A particle in a floor plan of eleven rectangles

· · A · ·
B C D E F
G H I J ·
K · · · ·

The columns are 1, 4, 2, 1 and 2 wide, and the rows, from the top, 1, 1, 1 and 2 high. Bound the lowest eigenvalue λ of the continuum −∇² in the lettered region, with ψ = 0 on its walls. How is the kinetic energy shared between the directions?

Bounds, including the ranges in percent, are rounded outwards (lower ones down, upper ones up). Gaps and those ranges come from the printed bounds.

Enlarging the region lowers λ, so the enclosing 10×5 box gives λ ≥ π²(1/100 + 1/25) ≥ 0.4934. Rounding it into a disc of the same area 22 also lowers it (Faber–Krahn), so λ ≥ 2.4048²π/22 ≥ 0.8258. Along a wall-to-wall chord of length ℓ, the kinetic energy is at least π²/ℓ² per unit probability. Summed over the axis-parallel chords through a point, 1/ℓ² is 1/100 + 1/16 = 29/400 in B; 1/64 + 1/16 = 5/64 in G; 1/100 + 1/9 = 109/900 in D; 1/64 + 1/9 = 73/576 in I; 1/100 + 1/4 = 13/50 in C and E; 1/64 + 1/4 = 17/64 in H and J; and no less in A, F and K. So λ ≥ 29π²/400 ≥ 0.7155.

The inscribed 8×2 rectangle BCDEGHIJ gives λ ≤ 17π²/64 ≤ 2.622. A better trial state mixes the normalized ground states of two rectangles, each extended by zero: u₁ on BCDEGHIJ (8×2, level 2.622) and u₂ on ADI (2×3, level 3.565). Where they overlap, (∫uᵢuⱼ, ∫∇uᵢ·∇uⱼ) is (0.359, 0.450) for u₁u₂. These are rounded to the safe side, and ψ = 5u₁ + 2u₂ has ∫ψ² ≥ 36.18 and ∫|∇ψ|² ≤ 88.81, so λ ≤ 2.455.

Hersch's method gives each shared edge its own number p, and adds p∫ψ² over that edge to the energy on one side and −p∫ψ² on the other, which changes nothing in total. Each rectangle then separates into intervals with these Robin coefficients at their ends (∞ at walls), and λ is at least the lowest rectangle's level. The table gives each interval's two coefficients and its ground state, with rounded constants and coordinates measured within the rectangle, and adds up the exact levels, each rounded down.

rectangle | x ends: ground state | y ends: ground state | level ≥
A | (∞, ∞): sin(πx/2) | (−1.14, ∞): sinh(0.657(1−y)) | 2.467 − 0.432 = 2.035
B | (∞, −0.6): sin(1.05x) | (−0.67, ∞): sin(0.963(1−y)) | 1.108 + 0.927 = 2.035
C | (0.6, −0.81): cosh(0.810x + 0.95) | (0.12, ∞): sin(1.64(1−y)) | −0.657 + 2.701 = 2.044
D | (0.81, 1.27): cos(0.864x − 0.75) | (0.41, 1.14): cos(1.13y − 0.35) | 0.745 + 1.287 = 2.032
E | (−1.27, 2.79): sinh(1.18(1−x) + 0.45) | (0.53, ∞): sin(1.85(1−y)) | −1.381 + 3.421 = 2.040
F | (−2.79, ∞): sinh(2.79(2−x)) | (∞, ∞): sin(πy) | −7.784 + 9.869 = 2.085
G | (∞, −1.06): sinh(0.427x) | (2.79, 0.67): sin(1.50y + 0.49) | −0.183 + 2.245 = 2.062
H | (1.06, −0.44): sinh(0.428x + 0.43) | (∞, −0.12): sin(1.49y) | −0.184 + 2.221 = 2.037
I | (0.44, 0.73): cos(0.690x − 0.57) | (∞, −0.41): sin(1.26y) | 0.476 + 1.575 = 2.051
J | (−0.73, ∞): sin(0.876(1−x)) | (∞, −0.53): sin(1.13y) | 0.767 + 1.284 = 2.051
K | (∞, ∞): sin(πx) | (∞, −2.79): sinh(2.79y) | 9.869 − 7.784 = 2.085

Hence λ ≥ 2.032, set by D. Subdividing tightens this. Each row below uses the optimal p on its grid for the lower bound, and Rayleigh–Ritz with piecewise biquadratic functions for the upper one. Graded parts grow as 1:3:5:… from both ends.

parts per side | numbers p | functions | lower | upper | gap/upper | time
1 | 13 | 27 | 2.039 | 2.204 | 7.5% | 20 ms
2 equal | 70 | 141 | 2.066 | 2.184 | 5.4% | 20 ms
4 equal | 316 | 633 | 2.113 | 2.173 | 2.8% | 30 ms
8 equal | 1336 | 2673 | 2.140 | 2.168 | 1.3% | 0.1 s
8 graded | 1336 | 2673 | 2.152 | 2.165 | 0.60% | 0.1 s
16 graded | 5488 | 10977 | 2.1607 | 2.1642 | 0.16% | 0.8 s

The certificate's 2.032 closes 90% of the gap between Faber–Krahn's 0.8258 and the upper bound 2.1642.

Let T be the ground state's kinetic energy along the x axis. Multiplying that term by t is the same as dividing lengths along the axis by √t, and the new level is at most 2.1642 + (t − 1)T.

t | lower | upper | hence
0.25 | 1.5061 | 1.5091 | T ≤ 0.878
0.64 | 1.9100 | 1.9154 | T ≤ 0.707
0.81 | 2.0390 | 2.0448 | T ≤ 0.659
1.21 | 2.2658 | 2.2716 | T ≥ 0.483
1.44 | 2.3606 | 2.3661 | T ≥ 0.446
4 | 2.9167 | 2.9203 | T ≥ 0.250

With 2.1607 ≤ λ ≤ 2.1642, T is 22% to 31% of λ along x (the best trial state has 26.3%).